Delsarte–Yudin bounds for 34 particles on the sphere S⁴ with the attractive–repulsive power law r⁶ − 10r²

N = 34 classical particles lie on the unit sphere in ℝ⁵, and r is the chord between two. The energy E sums r⁶ − 10r² over all 561 pairs, and E₀ is its minimum. Particles may coincide.

Bounds are rounded outwards (lower ones down, upper ones up). Gaps and the slack on the trial come from the printed bounds, and shares of the slack are rounded so that they add up.

Write r⁶ − 10r² as f(t), with t = x·y = 1 − r²/2. The zonal polynomials of S⁴ are P₁ = t, P₂ = (5t² − 1)/4, P₃ = (7t³ − 3t)/4, P₄ = (21t⁴ − 14t² + 1)/8, P₅ = (33t⁵ − 30t³ + 5t)/8, … By the addition theorem, each structure factor S_k = 1 + (1/17) Σ_pairs P_k(t) is a sum of squares. For h = Σ c_k P_k,
E = 578 c₀ − 17 h(1) + Σ_pairs (f − h) + 17 Σ_(k≥1) c_k S_k,
so E₀ ≥ 578 c₀ − 17 h(1) if h ≤ f and c₁, c₂, … ≥ 0. Numerically f = −7.20 − 7.43 P₁ + 19.2 P₂ − 4.57 P₃. The negative P₁ term rules out h = f.

Linear programs find h, and interval arithmetic proves h ≤ f. The dual optimum (uncertified) gives a particle w partners at each contact point t, and its first negative S_k shows the least degree worth trying next.
degree | t (w) with w ≥ 0.01 | f(t) | lower bound | next S_k ≤ −0.002 (k ≤ 20) | seconds
1 | 0.087 (33) | −12.172 | −6829 | S₂ = −6.9 | 0.02
2 | 0.225 (28.6), 1 (4.4) | −11.776, 0 | −5736 | – | 0.02

The best of 300 descents puts the particles on 5 sites, to within r = 0.02: 4 sites holding 7 and 1 site holding 6. Pairs of sites lie at t = 0.087 (×10). Its S_k start 9.2, 0.29, 5.1, 9.9, 8.2, 5.1. Its verified energy gives −5736 ≤ E₀ ≤ −5623. Random positions average −4039, so the correlation energy (the amount that the upper bound saves) is 1584. Relative to the correlation energy, the gap is 76% at degree 1 and 7.1% at 2.

A short certificate is exactly
h = −9.924 + 9.92 P₂,
with h ≤ f proved on 11 subintervals. It has h(1) = −0.004 against f(1) = 0, so E₀ ≥ −5737. Its slack on the trial is 114. From unrounded values, S₂ supplies 43.0% of that. The table shares out the rest, assigning the trial's pairs to the nearest local minimum of f − h.
t | P₂ | f | h | pairs | share of slack
0.225 | −0.187 | −11.776 | −11.776 | 462 | 56.6%
1 | 1 | 0 | −0.004 | 99 | 0.4%

The same h gives E₀ ≥ −4.962N² + 0.002N for every N.
N | lower | trial's sites × occupancy | upper
32 | −5082 | 2×7 + 3×6 | −4978
33 | −5404 | 3×7 + 2×6 | −5294
34 | −5737 | 4×7 + 1×6 | −5623
35 | −6079 | 5×7 | −5964
36 | −6431 | 1×8 + 4×7 | −6304

Must particles come close? If all pairs have r ≥ r₀, h ≤ f is only needed there, and degree 20 gives E ≥ −5693 for r₀ = 0.4, E ≥ −5647 for r₀ = 0.5 and E ≥ −5610 for r₀ = 0.6. The last exceeds the upper bound, so every ground state has a pair with r < 0.6.